Band minimum with Raman-type spin–orbit coupling, in a square lattice with plane group p4

A spin-½ particle in the infinite plane has H = p² + 0.5 p₁σy + 0.1 σz + V, where p₁ and p₂ are the components of −i∇ along ∇x and across it (on the side of ∇y), and

V = 2 C₁ − 2 C₂
C₁ = cos(2x − y) + cos(x + 2y)
C₂ = cos 3x + cos 3y

Lengths are in units of a/2π and energies of (2πħ/a)²/2m, for a square of side a. Reciprocal vectors G = (h, j) have integer entries, and |G|² = h² + j². Bound its least energy E₁ over all Bloch vectors. Γ is the point k = 0.

Bounds are rounded outwards (lower ones down, upper ones up), and squared distances are rounded up. Percentages come from the printed numbers.

Term by term V ≥ −(2×2 + 2×2) = −8, and subdividing the cell proves V ≥ v = −6.65. First bound E₀, the least energy of p² + V, whose eigenfunction is positive and so fully symmetric.

function | t = p² | mean square
f₁ = 1 | 0 | 1
f₂ = cos x cos y | 2 | 1/4
f₃ = cos(2x − y) + cos(x + 2y) | 5 | 1
f₄ = cos 2x cos 2y | 8 | 1/4
f₅ = cos 3x + cos 3y | 9 | 1
f₆ = cos(3x + y) + cos(x − 3y) | 10 | 1
f₇ = cos(4x + 2y) + cos(2x − 4y) | 20 | 1
f₈ = cos(4x − 2y) + cos(2x + 4y) | 20 | 1
f₉ = cos(5x − y) + cos(x + 5y) | 26 | 1

C₁f₁ = f₃
C₂f₁ = f₅
Vf₁ = 2 f₃ − 2 f₅
C₁f₃ = f₁ + f₆ + (1/2) f₈
C₂f₃ = f₂ + f₄ + (1/2) f₇ + (1/2) f₉
Vf₃ = 2 f₁ − 2 f₂ − 2 f₄ + 2 f₆ − f₇ + f₈ − f₉

Orthogonal to f₁ and f₃, p² + V ≥ t + v ≥ 1 − 6.65 = −5.65. So E = −5.651 is a lower bound if the Schur complement of p² + V − E on f₁ and f₃ is nonnegative. Each other function lowers that by at most the product of its couplings over t + v − E, which leaves [[a, b], [b, c]], with
a = 5.651 − 4/8.001 ≥ 5.151
c = 10.651 − 1/1.001 − 1/7.001 − 4/9.001 − 2/19.001 − 1/25.001 ≥ 8.9195
b = 2
As a > 0 and ac ≥ b², E₀ ≥ −5.651. From above, f₁ + u f₃ has energy (4 u + 5 u²)/(1 + u²), and u = −0.35 gives E₀ ≤ −0.701. More functions give −1.3210 ≤ E₀ ≤ −1.3209.

Without V the least energy is min [p² − √(0.25 p² + 0.01)] = −0.1025, so E₁ ≥ −6.753. Multiplying the minimizing spinor plane wave by that eigenfunction gives E₁ ≤ E₀ − 0.1025 ≤ −1.423. Completing squares, H = (p₁ + 0.25σy)² + p₂² − 0.0625 + 0.1σz + V. A gauge field, even a matrix one, can't bring the kinetic energy below that of the spinor's modulus, so this diamagnetic inequality gives E₁ ≥ E₀ − 0.0625 − 0.1 ≥ −1.484. Or give a share s of p² to the spin terms and the rest to V, and add the two parts' least energies. These rows include the best of s = 0.1, 0.2, …, 0.9:

s | spin part ≥ | lattice part ≥ | E₁ ≥
0.2 | −0.321 | −1.645 | −1.966
0.4 | −0.173 | −2.106 | −2.279

V's symmetries that keep the two axes, with the spin turned to match, leave 1/2 of the zone, a quadrilateral with corners X = (0, 1/2), X′ = (0, −1/2), M = (1/2, 1/2) and M′ = (1/2, −1/2). Keep 354 spinor waves, and use H ≥ p² − 0.5 |p| − 6.75 on the rest, with |p| ≥ |G| − max |k|, in a Schur complement at energy 0.5, to get a lower matrix. Cut the domain into cells, and let μ be the lower matrix's least eigenvalue at k, which is at most the lowest band there. For any point c, μ − |k − c|² is concave in k, so its least value at the corners bounds the whole cell. With rounded entries, eight triangles give E₁ ≥ −1.490:

corners | μ there | c | squared distance to c | least difference
(0, 0), X′, (1/4, 0) | −1.451, −1.358, −1.441 | (0.1, −0.16) | 0.036, 0.126, 0.049 | −1.490
X, (0, 0), (1/4, 0) | −1.358, −1.451, −1.441 | (0.1, 0.16) | 0.126, 0.036, 0.049 | −1.490
X, M, (1/8, 1/4) | −1.358, −1.332, −1.419 | (0.22, 0.33) | 0.078, 0.108, 0.016 | −1.440
(1/8, −1/4), X′, M′ | −1.420, −1.358, −1.332 | (0.22, −0.33) | 0.016, 0.078, 0.108 | −1.440
(1/8, 1/4), M, (1/4, 0) | −1.419, −1.332, −1.441 | (0.33, 0.16) | 0.051, 0.145, 0.032 | −1.477
(1/4, 0), (1/8, −1/4), M′ | −1.441, −1.420, −1.332 | (0.33, −0.16) | 0.032, 0.051, 0.145 | −1.477
(1/4, 0), (1/2, 0), M′ | −1.441, −1.408, −1.332 | (0.33, −0.16) | 0.032, 0.055, 0.145 | −1.477
(1/4, 0), M, (1/2, 0) | −1.441, −1.332, −1.408 | (0.33, 0.16) | 0.032, 0.145, 0.055 | −1.477

Ritz's value at Γ gives E₁ ≤ −1.450733. The slack is the distance to the best upper bound, as a share of E₀ − E₁ ≈ 0.130. Now bisect the worst cell repeatedly, each half keeping its parent's bound if that is better. Here the corner values and distances aren't rounded.

method | E₁ ≥ | slack | time
diamagnetic | −1.484 | 26% | –
sharing, s = 0.2 | −1.966 | 396% | –
two triangles | −1.658 | 159% | 0.4 s
eight triangles | −1.486 | 27% | 2.4 s
30 triangles | −1.4540 | 2.5% | 9.4 s
120 triangles | −1.450763 | 0.023% | 36 s

So −1.450763 ≤ E₁ ≤ −1.450733. The spin terms gain between 1.26 and 1.27 times what they do without V. At other couplings:

spin–orbit terms times | E₀ − E₁ | without V | a near-best k
0.5 | [0.107, 0.108] | 0.100 | (0, 0)
1 | [0.129, 0.130] | 0.103 | (0, 0)
1.5 | [0.179, 0.180] | 0.158 | (0.31, 0)